Forces and potentials from energy bounds for ¹A₁, ³A₁ and ³E in LiH₃⁴⁺ (regular tetrahedron, R = 0.8 bohr)

Two electrons move in the continuum around fixed nuclei: Li, H(1), H(2) and H(3) form a regular tetrahedron of edge R, where R = 0.8. In atomic units Ĥ = h₁ + h₂ + 1/r₁₂, with h = −∇²/2 − 3/r_Li − 1/r_H(1) − 1/r_H(2) − 1/r_H(3). Energies omit the nuclear repulsion, 3·1/0.8 + 3·3/0.8 = 15. The point group is C3v, with Li at (0, 0, 0.33), H(1) at (0.46, 0, −0.33), H(2) at (−0.23, 0.40, −0.33) and H(3) at (−0.23, −0.40, −0.33). In each of the sectors ¹A₁ (totally symmetric), ³A₁ and ³E (transforming like x), the levels are E₀ ≤ E₁ ≤ …, with each multiplet counted once. What does an enclosure of E₀ prove about the exact state?

Bounds are rounded outwards (lower ones and ρ down, upper ones up), and the factor 2λ + 2c − s is rounded up. Relative widths come from the printed numbers.

Certified lower bounds on the levels of h include −8.417 (1a₁), −4.614 (2a₁), −3.867 (1e), −2.971 (3a₁), −2.077 (4a₁), −2.033 (2e) and −1.945 (3e). Their sums bound the levels of Ĥ, as the repulsion is positive. Bazley's projection, 1/r₁₂ ≥ (Q r₁₂ Q)⁻¹ with Q spanned by the pairs of 26 orbitals, restores part of it:

sector | some low configurations without repulsion | Bazley's E₀ ≥ | Bazley's E₁ ≥
¹A₁ | (1a₁)² −16.834, 1a₁ 2a₁ −13.031, 1a₁ 3a₁ −11.388 | −15.165 | −11.735
³A₁ | 1a₁ 2a₁ −13.031, 1a₁ 3a₁ −11.388, 1a₁ 4a₁ −10.494 | −12.068 | −10.677
³E | 1a₁ 1e −12.284, 1a₁ 2e −10.450, 1a₁ 3e −10.362 | −11.371 | −9.852

A normalized ψ of K correlated Gaussians has λ = ⟨Ĥ⟩ and r = (Ĥ − λ)ψ. Even with half its kinetic energy, h is certified to stay above −13.2. So with T the electrons' kinetic energy and any s > 0, Ĥ + c ≥ (T + s)/2 for c = 26.4 + s/2. Given ρ ≤ E₁ and μ ≥ ⟨r|(Ĥ + c)⁻¹|r⟩, the weighted Temple inequality bounds λ − E₀ by ε = μ(ρ + c)/(ρ − λ). Where Bazley's bound on E₀ is closer, ε is the distance to that. The part χ of ψ orthogonal to the exact state lies above ρ and has ⟨χ|Ĥ − E₀|χ⟩ ≤ ε, so ‖χ‖² ≤ b = ε/(ρ − λ) and ⟨χ|T|χ⟩ ≤ τ = 2ε + (2λ + 2c − s)b. By hydrogen's inequality ⟨χ|1/r|χ⟩ ≤ ‖χ‖‖∇χ‖, its 1/r₁₂ is at most √(bτ), and its Σ1/r over both electrons twice that. For an operator A ≥ 0, √⟨A⟩ obeys the triangle inequality, so the exact mean lies between the two values (√⟨ψ|A|ψ⟩ ± √⟨χ|A|χ⟩)², once the larger is divided by 1 − b. Each step is rounded outwards, with μ covering the rounding of λ, and each ± has one more unit in its last digit for the rounding of the root before it. Each Σ1/r is averaged over equivalent centres.

¹A₁ has ρ = −11.735, s = 5 and c = 28.9. Some smaller bases give:

K | λ | μ | ε | b | τ | √(T in ψ) ± √τ | exact T
16 | −15.0644 | 0.00740 | 0.0382 | 0.0115 | 0.338 | 2.808 ± 0.583 | [4.9, 11.7]
32 | −15.06705 | 0.000924 | 0.00476 | 0.00143 | 0.0420 | 2.808 ± 0.206 | [6.7, 9.1]
64 | −15.067382 | 7.85×10⁻⁵ | 0.000405 | 0.000122 | 0.00358 | 2.8084 ± 0.0600 | [7.55, 8.23]

At K = 128 (54 s), λ = −15.0674074 and μ = 8.37×10⁻⁶. Rounding up, ε = 0.0000432, b = 0.0000432/3.3324074 = 1.30×10⁻⁵, τ = 2·0.0000432 + 22.67·1.30×10⁻⁵ = 0.000382 and √(bτ) = 7.05×10⁻⁵.

A | mean in ψ | its root ± √(bound in χ) | exact mean | relative width
T | 7.88714 | 2.8084 ± 0.0197 | [7.77, 8.00] | 2.9%
1/r₁₂ | 1.647103 | 1.28340 ± 0.00841 | [1.625, 1.669] | 2.7%
Σ1/r_Li | 5.37558 | 2.3185 ± 0.0120 | [5.31, 5.44] | 2.4%
Σ1/r_H(1) | 2.82498 | 1.6808 ± 0.0120 | [2.784, 2.866] | 2.9%

³A₁ has ρ = −10.677, s = 5 and c = 28.9. Some smaller bases give:

K | λ | μ | ε | b | τ | √(T in ψ) ± √τ | exact T
16 | −12.047 | 0.0150 | 0.021 | 0.0154 | 0.485 | 2.842 ± 0.698 | [4.5, 12.8]
32 | −12.0534 | 0.00192 | 0.0146 | 0.0107 | 0.337 | 2.842 ± 0.582 | [5.1, 11.9]
64 | −12.05412 | 0.000225 | 0.00298 | 0.00217 | 0.0683 | 2.842 ± 0.263 | [6.6, 9.7]

At K = 128 (48 s), λ = −12.054196 and μ = 2.28×10⁻⁵. Rounding up, ε = 0.000302, b = 0.000302/1.377196 = 0.000220, τ = 2·0.000302 + 28.70·0.000220 = 0.00692 and √(bτ) = 0.00124.

A | mean in ψ | its root ± √(bound in χ) | exact mean | relative width
T | 8.07948 | 2.8424 ± 0.0833 | [7.61, 8.57] | 12%
1/r₁₂ | 0.94555 | 0.9724 ± 0.0354 | [0.87, 1.02] | 16%
Σ1/r_Li | 4.30938 | 2.0759 ± 0.0499 | [4.10, 4.53] | 10%
Σ1/r_H(1) | 2.71702 | 1.6483 ± 0.0499 | [2.55, 2.89] | 13%

³E has ρ = −9.852, s = 5 and c = 28.9. Some smaller bases give:

K | λ | μ | ε | b | τ | √(T in ψ) ± √τ | exact T
16 | −11.354 | 0.0105 | 0.017 | 0.0114 | 0.378 | 2.626 ± 0.616 | [4.0, 10.7]
32 | −11.3584 | 0.00199 | 0.0126 | 0.00837 | 0.278 | 2.627 ± 0.529 | [4.4, 10.1]
64 | −11.35910 | 0.000345 | 0.00437 | 0.00290 | 0.0961 | 2.627 ± 0.311 | [5.3, 8.7]

At K = 128 (43 s), λ = −11.359220 and μ = 5.93×10⁻⁵. Rounding up, ε = 0.000750, b = 0.000750/1.507220 = 0.000498, τ = 2·0.000750 + 30.09·0.000498 = 0.0165 and √(bτ) = 0.00287.

A | mean in ψ | its root ± √(bound in χ) | exact mean | relative width
T | 6.9019 | 2.627 ± 0.130 | [6.2, 7.7] | 22%
1/r₁₂ | 0.88736 | 0.9420 ± 0.0537 | [0.78, 1.00] | 25%
Σ1/r_Li | 3.90338 | 1.9757 ± 0.0759 | [3.60, 4.22] | 16%
Σ1/r_H(1) | 2.47944 | 1.5746 ± 0.0759 | [2.24, 2.73] | 20%

The total energy E is E₀ ∈ [λ − ε, λ] plus the centres' own 15. The virial theorem gives the force on a uniform stretch, −R dE/dR = E + ⟨T⟩:

state | E | E + ⟨T⟩ | dE/dR | the frame tends to
¹A₁ | [−0.0675, −0.0674] | [7.7025, 7.9326] | [−9.92, −9.62] | expand
³A₁ | [2.9455, 2.9459] | [10.5555, 11.5159] | [−14.4, −13.1] | expand
³E | [3.6400, 3.6408] | [9.8400, 11.3408] | [−14.2, −12.3] | expand

The exact means are ordered (with chains of overlapping ones in braces) as follows.
T: {³E, ³A₁, ¹A₁}, where ³E lies below ¹A₁
1/r₁₂: {³E, ³A₁} < ¹A₁
Σ1/r_Li: {³E, ³A₁} < ¹A₁
Σ1/r_H(1): {³E, ³A₁, ¹A₁}, where ³E lies below ¹A₁